Handy–Bessis bounds for the double well 0.25x⁸ + 8x⁶ − 0.5x²

A particle on the whole line has H = ½p² + V, with V = 0.25x⁸ + 8x⁶ − 0.5x² and ħ = m = 1. V has local minima of −0.0480 at x ≈ ±0.379; a local maximum of 0 at x = 0. Bound the lowest level, E₀.

Bounds, including derived ones, are rounded outwards (lower ones down, upper ones up). Widths come from the printed numbers.

The lowest state has no node, so μₜ = ∫xᵗψ dx are the moments of a positive measure. For a test function h, (H − E)h = R with
  R = −0.5h″ + (0.25x⁸ + 8x⁶ − 0.5x² − E)h.
At E = E₀, ∫Rψ dx = 0. Taking h = xᵗ for even t gives
  0.25μₜ₊₈ + 8μₜ₊₆ − 0.5μₜ₊₂ − Eμₜ − 0.5t(t − 1)μₜ₋₂ = 0
With μ₀ = 1, in terms of E, μ₂, μ₄ and μ₆,
  μ₈ = 4E + 2μ₂ − 32μ₆
  μ₁₀ = 4 − 128E − 64μ₂ + 4Eμ₂ + 2μ₄ + 1024μ₆
  μ₁₂ = −128 + 4096E + 2072μ₂ − 128Eμ₂ − 64μ₄ + 4Eμ₄ − 32766μ₆
  μ₁₄ = 4096 − 131064E − 66300μ₂ + 4096Eμ₂ + 2108μ₄ − 128Eμ₄ + 1048448μ₆ + 4Eμ₆
  μ₁₆ = −131064 + 4193792E + 16E² + 2121472μ₂ − 131056Eμ₂ − 67452μ₄ + 4096Eμ₄ − 33548176μ₆ − 256Eμ₆

Their Hankel matrix must be positive. For instance,
  μ₄μ₈ − μ₆² = 4Eμ₄ + 2μ₂μ₄ − 32μ₄μ₆ − μ₆² ≥ 0
  μ₆μ₁₀ − μ₈² = −16E² − 16Eμ₂ + 4μ₆ + 128Eμ₆ − 4μ₂² + 64μ₂μ₆ + 4Eμ₂μ₆ + 2μ₄μ₆ ≥ 0
Where that fails, some h has R > 0, which the integral above forbids at E₀. At E = 0.7,
  h = x⁴ − 4x² + 4.3
  h″ = 12x² − 8
  R = 0.25x¹² + 7x¹⁰ − 30.925x⁸ + 33.9x⁶ + 1.3x⁴ − 5.35x² + 0.99
R is positive, with minimum 0.15 at x ≈ ±0.504. As h > 0 too, the local energy E + R/h exceeds E, and E₀ > 0.7 (Barta).
At E = 1.5,
  h = x⁶ − 8x⁴ + 21x² − 15
  h″ = 30x⁴ − 96x² + 42
  R = 0.25x¹⁴ + 6x¹² − 58.75x¹⁰ + 163.75x⁸ − 117.5x⁶ − 13.5x⁴ + 24x² + 1.5
R is positive, with minimum 1.3 at x ≈ ±0.877. Here h changes sign at x ≈ ±1.07. Kept only where h < 0, so that hR < 0, the test function is a trial state of energy below E, so E₀ < 1.5.
The table has the best bounds found as more moments are used, each with an exactly checked h. Diagonalization guides the search for E. The interval's width is relative to the first excitation energy, E₁ − E₀ ≈ 3.11.

moments up to | largest parity block | E₀ | width | seconds
x⁸ | 3 | ≥ −0.1 | — | 0.02
x¹⁰ | 3 | ≥ −0.1 | — | 0.03
x¹² | 4 | ≥ 0.81 | — | 0.03
x¹⁴ | 4 | [0.92, 1.35] | 0.14 | 0.03
x¹⁶ | 5 | [0.92, 1.113] | 0.062 | 0.04
x²⁰ | 6 | [1.059, 1.112] | 0.017 | 0.05
x²⁴ | 7 | [1.0713, 1.0758] | 0.0014 | 0.06
x²⁸ | 8 | [1.0731, 1.07388] | 2.5×10⁻⁴ | 0.07
x³² | 9 | [1.073712, 1.07387] | 5.1×10⁻⁵ | 0.09
x⁴⁰ | 11 | [1.0737391, 1.0737407] | 5.1×10⁻⁷ | 0.1

Any positive factor may multiply both the measure and the test function, which changes the recursion. With moments up to x¹⁶, and factors scaled to the diagonalized state's size:

factor | E₀ | width
exp(−0.7x²) | [1.01, 1.16] | 0.048
exp(−1.6x²) | [1.059, 1.18] | 0.039
exp(−4x²) | [1.036, 1.14] | 0.033
exp(−0.8x⁴) | [1.048, 1.16] | 0.036
exp(−2x⁴) | ≤ 1.33 | —
exp(−5x⁴) | ≤ 1.7 | —

With the factor exp(−4x²),
  R = −0.5h″ + 8xh′ + (0.25x⁸ + 8x⁶ − 32.5x² + 4 − E)h
  0.25μₜ₊₈ + 8μₜ₊₆ − 32.5μₜ₊₂ + [4(2t + 1) − E]μₜ − 0.5t(t − 1)μₜ₋₂ = 0
At E = 1.02,
  h = x⁶ + 1.3x⁴ + 0.98x² + 0.33
  h′ = 6x⁵ + 5.2x³ + 1.96x
  h″ = 30x⁴ + 15.6x² + 1.96
  R = 0.25x¹⁴ + 8.325x¹² + 10.645x¹⁰ − 24.5775x⁸ + 11.37x⁶ − 1.376x⁴ + 0.0754x² + 0.0034
R is positive, with minimum 0.0034 at x = 0. Also h > 0, so E₀ > 1.02.
At E = 1.16,
  h = x⁸ − 1.5x⁶ − 1.4x⁴ − 1.2x² − 0.417
  h′ = 8x⁷ − 9x⁵ − 5.6x³ − 2.4x
  h″ = 56x⁶ − 45x⁴ − 16.8x² − 2.4
  R = 0.25x¹⁶ + 7.625x¹⁴ − 12.35x¹² − 44x¹⁰ + 105.88575x⁸ − 62.096x⁶ + 12.724x⁴ − 0.6555x² + 0.01572
R is positive, with minimum 0.0058 at x ≈ ±0.182. Here h changes sign at x ≈ ±1.53, so E₀ < 1.16.

moments up to | E₀ with this factor | width | seconds
x⁸ | ≥ −20.9 | — | 0.03
x¹⁰ | [−6.9, 4.4] | 3.6 | 0.03
x¹² | [0.4, 2.2] | 0.58 | 0.03
x¹⁴ | [1.036, 1.42] | 0.12 | 0.04
x¹⁶ | [1.036, 1.14] | 0.033 | 0.04
x²⁰ | [1.065, 1.0772] | 0.0039 | 0.05
x²⁴ | [1.07342, 1.0746] | 3.8×10⁻⁴ | 0.06
x²⁸ | [1.07365, 1.073771] | 3.9×10⁻⁵ | 0.07
x³² | [1.0737370, 1.073749] | 3.9×10⁻⁶ | 0.08
x⁴⁰ | [1.07374009, 1.07374021] | 3.9×10⁻⁸ | 0.1

E₀ is concave in the coefficient of x² in V, with slope ⟨x²⟩. The same method gives E₀ ≥ 1.0420262 at −0.7 and E₀ ≥ 1.1050679 at −0.3. The chords to E₀ ≤ 1.07374021 at −0.5 put ⟨x²⟩ in [0.1566, 0.1586], and diagonalization gives 0.1576.

Perturbation theory about the oscillator 5.12x², whose lowest state is exp(−1.6x²), multiplies that state by 1 + h₁ + h₂ + …, with
  h₁ = (8487491x² − 10590000x⁴ − 9036800x⁶ − 204800x⁸)/20971520
Its partial sums, of the terms as rounded, compare with the best bounds on E₀ as follows.

order | energy term | sum | (sum − nearer bound)/(E₁ − E₀)
0 and 1 | ≈ 1.195 | 1.195 | 0.039
2 | ≈ −0.591 | 0.604 | −0.15
3 | ≈ 5.145 | 5.749 | 1.5
4 | ≈ −85.607 | −79.858 | −26

Let E* be the lowest level for odd states. With test functions x exp(−4x²) h,
  R = −0.5h″ + (8x − x⁻¹)h′ + (0.25x⁸ + 8x⁶ − 32.5x² + 12 − E)h
  0.25μₜ₊₈ + 8μₜ₊₆ − 32.5μₜ₊₂ + [4(2t + 3) − E]μₜ − 0.5t(t + 1)μₜ₋₂ = 0
  μ₈ = −48 + 4E + 130μ₂ − 32μ₆
  μ₁₀ = 1548 − 128E − 4272μ₂ + 4Eμ₂ + 130μ₄ + 1024μ₆
  μ₁₂ = −49536 + 4096E + 136744μ₂ − 128Eμ₂ − 4336μ₄ + 4Eμ₄ − 32638μ₆
At E = 3.9,
  h = x⁶ + 10x⁴ + 5.7x² + 2.5
  h′ = 6x⁵ + 40x³ + 11.4x
  h″ = 30x⁴ + 120x² + 11.4
  R = 0.25x¹⁴ + 10.5x¹² + 81.425x¹⁰ + 13.725x⁸ − 248.9x⁶ + 194.75x⁴ − 43.88x² + 3.15
R is positive, with minimum 0.11 at x ≈ ±0.401. Also h > 0, so E* > 3.9.
At E = 4.28,
  h = x⁸ − 1.5x⁶ − x⁴ − 1.2x² − 0.44
  h′ = 8x⁷ − 9x⁵ − 4x³ − 2.4x
  h″ = 56x⁶ − 45x⁴ − 12x² − 2.4
  R = 0.25x¹⁶ + 7.625x¹⁴ − 12.25x¹² − 40.8x¹⁰ + 110.76x⁸ − 90.6x⁶ + 30.78x⁴ − 4.164x² + 0.2032
R is positive, with minimum 0.0064 at x ≈ ±0.720. Here h changes sign at x ≈ ±1.49, so E* < 4.28.
Moments up to x⁴⁰ put E* in [4.18669169, 4.18669197], and E* − E₀ in [3.11295148, 3.11295188].